Ising model on the star lattice, with J₁, J₂, J₃, W₁, W₂ and h

The infinite star lattice has sites (0,−5), (−5,0), (5,0), (3,1), (1,3), (0,5), repeated with periods (4,4) and (−4,8), with metric R² = x² + xy + y². Each site has a spin σ = ±1, and H = Σ J σᵢσⱼ + Σ W σᵢσⱼσₖ − Σ h σᵢ, counting each pair once, with couplings labelled by symmetry class. W₁ acts on every image of the equilateral triangle (4,−1), (5,0), (3,1) (1/3 per site). W₂ acts on every image of the triangle (5,0), (3,1), (1,3) (2 per site).

class | R² | example | pairs per site
1 | 3 | (5,0) to (3,1) | 1
2 | 4 | (3,1) to (1,3) | 1/2
3 | 13 | (5,0) to (1,3) | 2

Bound the ground-state energy per site, E₀, for (J₁, J₂, J₃, W₁, W₂, h) = (12, 8, 1, 2, 1, 1), (12, 8, 2, −1, −1, 2) and (4, 1, 1, −1, 1, 8).

With spatial averages M = ⟨σ⟩, C = ⟨σᵢσⱼ⟩ and T = ⟨σᵢσⱼσₖ⟩, the energy per site is E = J₁C₁ + (1/2)J₂C₂ + 2J₃C₃ + (1/3)W₁T₁ + 2W₂T₂ − hM. An inequality that holds in every state of a small cluster can be averaged over all the cluster's symmetry images. That makes it a linear constraint on these moments in any configuration, periodic or not. Below, a, b, c, … are the values on a cluster's sites, in order, and brackets give the classes of their pairs. Each step adds a constraint that the last optimum violates, and minimizes E again. The steps were picked from a wider search, with the final certificate known.

For (12, 8, 1, 2, 1, 1), E = −M + 12C₁ + 4C₂ + 2C₃ + (2/3)T₁ + 2T₂. Term by term, E ≥ −65/3 at the moments (M, C₁, C₂, C₃, T₁, T₂) = (1, −1, −1, −1, −1, −1).
On the pair a (3,1), b (1,3) [in class 2], L₁ = ⟨(1−a)(1−b)⟩ = 1 − 2M + C₂ ≥ 0. It was −2 at the last optimum; now linear programming gives E ≥ −62/3 at (0, −1, −1, −1, −1, −1).
On the equilateral triangle a (4,−1), b (5,0), c (3,1) [all pairs in class 1], ⟨(a+b+c)²⟩ = 3 + 6C₁ ≥ 1, as the sum is odd, so L₂ = 1 + 3C₁ ≥ 0. It was −2; now E ≥ −38/3 at (0, −1/3, −1, −1, −1, −1).
On (5,0), (3,1), (1,3) [ab in class 1; bc in 2; ac in 3], (a+b+c)² ≥ 1 gives L₃ = 1 + C₁ + C₂ + C₃ ≥ 0. It was −4/3; now E ≥ −10 at (0, −1/3, −1, 1/3, −1, −1).
On (5,0), (3,1), (1,3) [ab in 1; bc in 2; ac in 3; abc in T₂], L₄ = ⟨(1+a)(1−b)(1−c)⟩ = 1 − M − C₁ + C₂ − C₃ + T₂ ≥ 0. It was −1; now E ≥ −9 at (1/3, −1/3, −1/3, −1/3, −1, −1).
On a (4,−1), b (5,0), c (3,1), d (1,3) [ab, ac, bc in 1; cd in 2; ad, bd in 3], ⟨(a+b+c+d−1)²⟩ = 5 − 8M + 6C₁ + 2C₂ + 4C₃ ≥ 1, so L₅ = 2 − 4M + 3C₁ + C₂ + 2C₃ ≥ 0. It was −4/3, but (1/27, −1/3, −13/27, −5/27, −1, −1) still reaches −9.
On the sites of L₄, L₆ = ⟨(1+a)(1+b)(1+c)⟩ = 1 + 3M + C₁ + C₂ + C₃ + T₂ ≥ 0. It was −8/9; now E ≥ −25/3 at (1/9, −1/3, −7/9, 1/9, −1, −1/3).
On (4,−1), (5,0), (3,1) [all pairs in class 1; abc in T₁], L₇ = ⟨(1+a)(1+b)(1+c)⟩ = 1 + 3M + 3C₁ + T₁ ≥ 0. It was −2/3; now E ≥ −71/9 at (1/9, −1/3, −7/9, 1/9, −1/3, −1/3).
The certificate is E + 71/9 = (7/6)L₁ + (43/18)L₂ + (5/6)L₄ + (5/6)L₅ + (7/6)L₆ + (2/3)L₇, in which no term is negative. From above, a search of periodic cells suggests σ = −1 only at (3,−4), (−3,−1), (4,−1), (7,0), (1,3), (−3,4), (7,5), (0,7), with periods (12,0), (0,12) (18-site cell). Per cell 12 of 18, 8 of 9 and 16 of 36 pairs are antiparallel, which matches the optimum, so E₀ = −71/9.
Relative to the ordering energy (a uniformly random configuration’s energy minus this one’s), 71/9, the gap went 175%, 162%, 61%, 27%, 14%, 14%, 5.6%, 0, and dropping one constraint reopens it to 35% (L₂), 7.0% (L₄), 14% (L₅), 6.6% (L₆) or 5.6% (L₇). Dropping just L₁ costs nothing. For general couplings the multipliers are (4J₂ − 4J₃ − W₁ − 18W₂ − h)/6 on L₁, (6J₁ + J₂ − 16J₃ − 7W₁ − 6W₂ − h)/18 on L₂, (W₁ + 12W₂ + h − J₂ − 2J₃)/6 on L₄, (4J₃ + W₁ + 6W₂ + h − J₂)/6 on L₅, (J₂ + 2J₃ − W₁ − h)/6 on L₆ and W₁/3 on L₇. Varying h alone, the proof holds for −4 ≤ h ≤ 8. Above 8 the structure is beaten by σ = −1 only where y ≡ 1 mod 4 (6-site cell), with moments (1/3, −1/3, −1/3, 1/3, −1, −1/3).

For (12, 8, 2, −1, −1, 2), E = −2M + 12C₁ + 4C₂ + 4C₃ − (1/3)T₁ − 2T₂. With L₁ to L₇, E ≥ −83/9 at (1/9, −1/3, −7/9, 1/9, 1, 1).
On the sites of L₄, L₈ = ⟨(1−a)(1−b)(1−c)⟩ = 1 − 3M + C₁ + C₂ + C₃ − T₂ ≥ 0. It was −4/3; now E ≥ −25/3 at (−1/3, −1/3, −1, 1/3, 1, 1).
On the sites of L₁, L₉ = ⟨(1+a)(1+b)⟩ = 1 + 2M + C₂ ≥ 0. It was −2/3, but (−1/3, −1/3, −1/3, −1/3, 1, 1) still reaches −25/3.
On the sites of L₅, ⟨(a+b+c+d+1)²⟩ = 5 + 8M + 6C₁ + 2C₂ + 4C₃ ≥ 1, so L₁₀ = 2 + 4M + 3C₁ + C₂ + 2C₃ ≥ 0. It was −4/3; now E ≥ −67/9 at (−1/9, −1/3, −7/9, 1/9, 1, 1/3).
On the sites of L₇, L₁₁ = ⟨(1−a)(1−b)(1−c)⟩ = 1 − 3M + 3C₁ − T₁ ≥ 0. It was −2/3; now E ≥ −65/9 at (−1/9, −1/3, −7/9, 1/9, 1/3, 1/3).
The certificate is E + 65/9 = (37/18)L₂ + (1/3)L₃ + 2L₈ + (5/6)L₉ + (5/6)L₁₀ + (1/3)L₁₁. Take σ = +1 only at (3,−4), (−3,−1), (4,−1), (7,0), (1,3), (−3,4), (7,5), (0,7), with periods (12,0), (0,12) (18-site cell). Per cell 12 of 18, 8 of 9 and 16 of 36 pairs are antiparallel, which matches the optimum, so E₀ = −65/9.
Relative to the ordering energy, 65/9, the gap went 28%, 15%, 15%, 3.1%, 0, and dropping one constraint reopens it to 22% (L₈), 5.2% (L₉), 15% (L₁₀) or 3.1% (L₁₁). Dropping just L₂ or L₃ costs nothing. For general couplings the multipliers are (6J₁ + J₂ − 16J₃ + 7W₁ + 6W₂ + h)/18 on L₂, (J₂ + 2J₃ + W₁ + 12W₂ + h)/3 on L₃, −2W₂ on L₈, (2J₂ − 8J₃ − W₁ − 6W₂ − h)/6 on L₉, (4J₃ − J₂ − W₁ − 6W₂ − h)/6 on L₁₀ and −W₁/3 on L₁₁. Varying h alone, the proof holds for 1 ≤ h ≤ 7. Above 7 the structure is beaten by σ = −1 only at (3,−4), (−3,−1), (4,−1), (7,0), (1,3), (−3,4), (7,5), (0,7), with periods (12,0), (0,12) (18-site cell), with moments (1/9, −1/3, −7/9, 1/9, −1/3, −1/3).

For (4, 1, 1, −1, 1, 8), E = −8M + 4C₁ + (1/2)C₂ + 2C₃ − (1/3)T₁ + 2T₂. With L₁ to L₁₁, E ≥ −47/6 at (1, 1, 1, −1, 1, −1).
On (5,0), (1,3) [in class 3], L₁₂ = ⟨(1−a)(1−b)⟩ = 1 − 2M + C₃ ≥ 0. It was −2; now E ≥ −257/42 at (11/21, −1/7, 3/7, 1/21, −1, −1).
On (5,0), (3,1) [in class 1], L₁₃ = ⟨(1−a)(1−b)⟩ = 1 − 2M + C₁ ≥ 0. It was −4/21; now E ≥ −35/6 at (5/11, −1/11, 3/11, −1/11, −7/11, −1).
On the sites of L₄, L₁₄ = ⟨(1−a)(1−b)(1+c)⟩ = 1 − M + C₁ − C₂ − C₃ + T₂ ≥ 0. It was −8/11; now E ≥ −16/3 at (1/3, 0, 0, −1/3, 0, −1).
On the sites of L₄, L₁₅ = ⟨(1−a)(1+b)(1−c)⟩ = 1 − M − C₁ − C₂ + C₃ + T₂ ≥ 0. It was −2/3; now E ≥ −29/6 at (1/2, 0, 0, 0, −1/2, −1/2).
The certificate is E + 29/6 = (5/8)L₄ + (5/4)L₅ + (1/3)L₁₁ + (5/8)L₁₄ + (3/4)L₁₅. Take σ = −1 only at (−1,−3), (4,−3), (7,0), (−4,3), (1,3), (1,8), with periods (8,8), (−8,16) (24-site cell). Per cell 12 of 24, 6 of 12 and 24 of 48 pairs are antiparallel, which matches the optimum, so E₀ = −29/6.
Relative to the ordering energy, 29/6, the gap went 62%, 27%, 21%, 10%, 0, and dropping one constraint reopens it to 6.9% (L₄), 34% (L₅), 10% (L₁₁), 11% (L₁₄) or 10% (L₁₅). The simpler choice of σ = −1 only where x − y ≡ 1, 2 mod 9 (18-site cell) has moments (1/3, 1/9, −1/3, −1/3, 1/3, −5/9), so the certificate's nonzero term is L₁₄ = 8/9, and it lies (5/8)·(8/9) = 5/9 above the lower bound.

The searches whose results were kept took 0.6 s.